Pairing of 54 active spin-½ fermions in momentum shells of a periodic cube: quasi-spin bounds

The model keeps five levels at ε = 0, 1, 2, 3, 4 (in model units), with room for Ω = 1, 6, 12, 8, 6 time-reversed pairs. All 54 spin-½ fermions are paired (seniority 0). With p_j pairs in level j, and S₊ = Σ S_j₊ creating a pair in any state,
H = 2 p₂ + 4 p₃ + 6 p₄ + 8 p₅ − G S₊S₋, G = 0.6.
Bound the lowest energy E in this sector.

Bounds are rounded outwards (lower ones down, upper ones up), and the terms that go into them to the safe side. Gaps come from the printed numbers, unless stated otherwise.

The levels are quasi-spins 1/2, 3, 6, 4, 3, with S_j₊S_j₋ = p_j(Ω_j − p_j + 1). The Fermi sea p = (1, 6, 12, 8, 0) gives E ≤ 108 − 0.6·(1·1 + 6·1 + 12·1 + 8·1) = 91.8. The total quasi-spin is ≤ 33/2, so its Casimir gives S₊S₋ ≤ 27·7 = 189 and E ≥ 108 − 0.6·189 = −5.4. The state φ that attains 189 fills each level to 9/11, and has energy (9/11)·156 − 113.4 ≤ 14.3.

Pair vibrations (RPA). Close the lowest four levels, with 27 pairs and energy 108. Let b = S_j₋/√Ω_j above and S_j₊/√Ω_j below. Then b†b is at most the number of excitations and [b, b†] ≤ 1, so Bogoliubov's sum of squares for true bosons, if stable, still bounds H from below. Give the bosons the coupling 0.052, and bound the other 0.548 of G by the Casimir. The modes solve
1/z + 6/(z − 2) + 12/(z − 4) + 8/(z − 6) + 6/(8 − z) = 1/0.052.
At z = 7.04 the left side is at most 0.143 + 1.191 + 3.948 + 7.693 + 6.250 < 1/0.052, so this chemical potential is stable, and the roots below that are ≤ 0.04, 2.23, 4.59 and 7.04. Their shifts from the closed levels give the zero-point energy, so E ≥ 108 − (0.04 − 0) − (2.23 − 2) − (4.59 − 4) − (7.04 − 6) − 0.548·189 ≥ 2.5.

Schur complement. The state φ draws 27 of 33 places without replacement, so its energy variance is (27·6/32)·[888/33 − (156/33)²] ≤ 23.1. Orthogonal to φ the quasi-spin is ≤ 31/2, so S₊S₋ ≤ 26·6 and H ≥ 108 − 0.6·156 = 14.4. With φ's energy rounded down, the lower root of (14.23 − E)(14.4 − E) = 23.1 gives E ≥ 9.50.

Two-level pieces. Write H as a sum of four pieces, each with one step of the spectrum and a share of G, so that E is at least the sum of their minima. With q pairs above level k, a piece is tridiagonal in q, for two quasi-spins that Perron–Frobenius makes maximal.
k | piece | quasi-spins | q | lowest ≥
1 | 2 q − 0.024 S₊S₋ | 1/2, 16 | 26 to 27 | 47.571
2 | 2 q − 0.156 S₊S₋ | 7/2, 13 | 20 to 26 | 12.499
3 | 2 q − 0.228 S₊S₋ | 19/2, 7 | 8 to 14 | −20.854
4 | 2 q − 0.192 S₊S₋ | 27/2, 3 | 0 to 6 | −27.012
Piece 1 has diagonal (47.608, 50.112) and off-diagonal −0.024·(√162). Shifted by −47.571, its pivots are 0.0370, 0.019 > 0.
Piece 2 has diagonal (17.068, 20.472, 24.5, 29.152, 34.428, 40.328, 46.852) and off-diagonal −0.156·(√882, √1320, √1380, √1152, √750, √312). Shifted by −12.499, its pivots are 4.57, 3.28, 2.19, 1.34, 0.972, 9.05, 34 > 0.
Piece 3 has diagonal (−1.1, −2.52, −3.028, −2.624, −1.308, 0.92, 4.06) and off-diagonal −0.228·(√1026, √1800, √2244, 48, √1950, √1176). Shifted by 20.854, its pivots are 19.8, 15.6, 11.8, 8.38, 5.25, 2.47, 0.15 > 0.
Summing all four, E ≥ 12.20.

Barta. No off-diagonal element of H is positive, so E is at least the least local energy Hψ/ψ of any ψ > 0. With the amplitude Π x_j^p_j on each placement of the 27 pairs, Hψ/ψ = Σ 2ε_j p_j − G[27 + (Σ p_j/x_j)(Σ (Ω_j − p_j) x_j)]. For x = 1, 0.9184, 0.8377, 0.757, 0.6763, the five lowest of the 140 fillings p and the highest are
(1, 6, 12, 8, 0): 108 − 0.6·(27 + 32.4261·4.0578) ≥ 12.852
(1, 6, 12, 2, 6): 120 − 0.6·(27 + 33.37185·4.542) ≥ 12.855
(1, 6, 6, 8, 6): 132 − 0.6·(27 + 34.13541·5.0262) ≥ 12.857
(0, 1, 12, 8, 6): 146 − 0.6·(27 + 34.85363·5.592) ≥ 12.859
(1, 0, 12, 8, 6): 144 − 0.6·(27 + 34.7648·5.5104) ≥ 12.859
(0, 4, 12, 8, 3): 128 − 0.6·(27 + 33.6843·4.8657) ≥ 13.461
So E ≥ 12.852.

The projected BCS state (S₁₊ + 0.92 S₂₊ + 0.83 S₃₊ + 0.75 S₄₊ + 0.67 S₅₊)²⁷|0⟩/27! has a squared norm of about 6.47, the t²⁷ coefficient of (1 + t) (1 + 0.8464 t)⁶ (1 + 0.6889 t)¹² (1 + 0.5625 t)⁸ (1 + 0.4489 t)⁶. It has ⟨p⟩ ≈ 0.879, 5.16, 9.99, 6.41, 4.57 and, from unrounded values, Σ 2ε_j⟨p_j⟩ ≤ 125.25 and ⟨S₊S₋⟩ ≥ 186.9605, so E ≤ 125.25 − 0.6·186.9605 ≤ 13.074. Barta's least and greatest local energies Hψ/ψ for a converged ψ > 0 (140 components, 10 ms) give 13.072 ≤ E ≤ 13.073, with ⟨p⟩ ≈ 0.879, 5.15, 9.99, 6.41, 4.58. That upper bound is a gain of 78.727 on the sea, of which this projected state misses 0.0013%.

The column G = 0.6 gives the gap from each lower bound above to 13.073, as a share of that gain. The other two use their own gains, and retuned, unrounded bounds.
method | G = 0.15 | G = 0.6 | G = 2.4 | time
Casimir | 163% | 23% | 5.2% | <1 ms
bosons | 59% | 13% | 3.1% | 50 ms
Schur | 125% | 4.5% | 0.025% | <1 ms
two-level pieces | 21% | 1.1% | 0.067% | 40 ms
Barta | 10% | 0.28% | 0.014% | 30 ms